Rydberg blockade on a 23-site patch of the maple-leaf lattice, at detuning Δ = 1

23 atoms sit on a triangular grid of spacing 1 (dots are empty):
   .   1   2   3   4   .   .
 .   5   6   .   7   8   9
   .  10  11  12  13  14  15
16  17  18  19  20   .   .
  21  22   .   .   .   .   .
 .  23   .   .   .   .   .
A radius of 1.9 blockades 75 pairs. No such pair may be doubly excited. In units of half the Rabi frequency, H = −Σ σˣᵢ − Δk on the allowed configurations, where k counts excited atoms and Δ = 1. Bound the lowest energy E₀.

Bounds, including those on Hψ/ψ, ⟨k⟩ and the cliques' levels, are rounded outwards (lower ones down, upper ones up). Widths come from the printed bounds.

Keeping the blockade only inside the cliques {1,2,5,6}, {3,4}, {7,12,13,20}, {8,9,14,15}, {10,11,18,19}, {16}, {17,21,22,23} enlarges the space, which can only lower the energy. Each clique is then a superatom whose drive grows as √size, with lowest level −(1 + √(1 + 4×4))/2 > −2.562, −(1 + √(1 + 4×2))/2 = −2 and −(1 + √(1 + 4×1))/2 > −1.619, so E₀ ≥ −5×2.562 − 2 − 1.619 = −16.429.

Off-diagonal elements are ≤ 0, so E₀ ≥ min Hψ/ψ for any ψ > 0 (Barta). The N(k) configurations with k excitations leave at most F(k) atoms free to be excited. Take ψ = 0.71ᵏ. Then Hψ/ψ (last column) is lowest for an excited set that leaves the most free:
k | N | such a set | its free atoms | F | −k/0.71 − k − 0.71F ≥
0 | 1 | {} | {1…23} | 23 | −16.33
1 | 23 | {15} | {1…7,10,11,12,13,16…23} | 19 | −15.9
2 | 178 | {16,23} | {1…9,11…15,18,19,20} | 17 | −16.89
3 | 571 | {1,16,23} | {3,4,7,8,9,11…15,18,19,20} | 13 | −16.46
4 | 784 | {1,15,16,23} | {3,4,7,11,12,13,18,19,20} | 9 | −16.03
5 | 451 | {1,3,15,16,23} | {11,13,18,19,20} | 5 | −15.6
6 | 111 | {4,15,16,18,20,23} | {1,2,5} | 3 | −16.59
7 | 10 | {1,3,9,16,18,20,23} | {} | 0 | −16.86
So this ψ gives E₀ ≥ −16.89. From above, ψ = 0.75ᵏ weights the rows by N×0.5625ᵏ ≈ 1, 12.9, 56.3, 102, 78.5, 25.4, 3.52, 0.178. The unrounded weights give ⟨k⟩ ≥ 3.198, so E₀ ≤ −(1 + 2/0.75)⟨k⟩ ≤ −11.72.

Now let ψ be any function of k. Barta gives E₀ ≥ −16.15 if every ratio r(k) = ψ(k+1)/ψ(k) has F(k)r(k) ≤ 16.15 − k − k/r(k−1). Rounding each down:
  r(0) = 16.15/23 → 0.7021
  r(1) = (16.15 − 1 − 1/0.7021)/19 → 0.7224
  r(2) = (16.15 − 2 − 2/0.7224)/17 → 0.6694
  r(3) = (16.15 − 3 − 3/0.6694)/13 → 0.6667
  r(4) = (16.15 − 4 − 4/0.6667)/9 → 0.6833
  r(5) = (16.15 − 5 − 5/0.6833)/5 → 0.7665
  r(6) = (16.15 − 6 − 6/0.7665)/3 → 0.774
and finally 16.15 − 7 − 7/0.774 ≈ 0.11 ≥ 0. This is a tridiagonal eigenproblem with squared off-diagonals (k+1)F(k) = 23, 38, 51, 52, 45, 30, 21. Rayleigh's upper bound replaces F(k) by its mean (k+1)N(k+1)/N(k), giving 23, 2²×178/23 ≈ 31.0, 3²×571/178 ≈ 28.9, 4²×784/571 ≈ 22.0, 5²×451/784 ≈ 14.4, 6²×111/451 ≈ 8.86, 7²×10/111 ≈ 4.41.

Barta's and Rayleigh's bounds, each optimized separately, with parameters counted after symmetry and widths relative to the 5.9332 that driving provably gains below −7:
  ψ(k), from the two tridiagonal eigenvalues (7 parameters): [−16.1462, −11.8686], 72%
  a factor per excited atom (23 parameters, 0.1 s): [−15.3549, −12.8627], 42%
  × a function of k (29 parameters): [−14.5727, −12.8767], 29%
  × a factor per free atom (50 parameters, 0.5 s): [−13.2695, −12.9259], 5.8%
  eigenvector (all 2129 configurations): [−12.9333, −12.9332]

Eigenvectors also give E₀ ≥ −11.9312 at Δ = 0.75 and −14.0507 at 1.25. By concavity in Δ, the ground state's ⟨k⟩ lies between 4(12.9332 − 11.9312) = 4.008 and 4(14.0507 − 12.9332) = 4.47.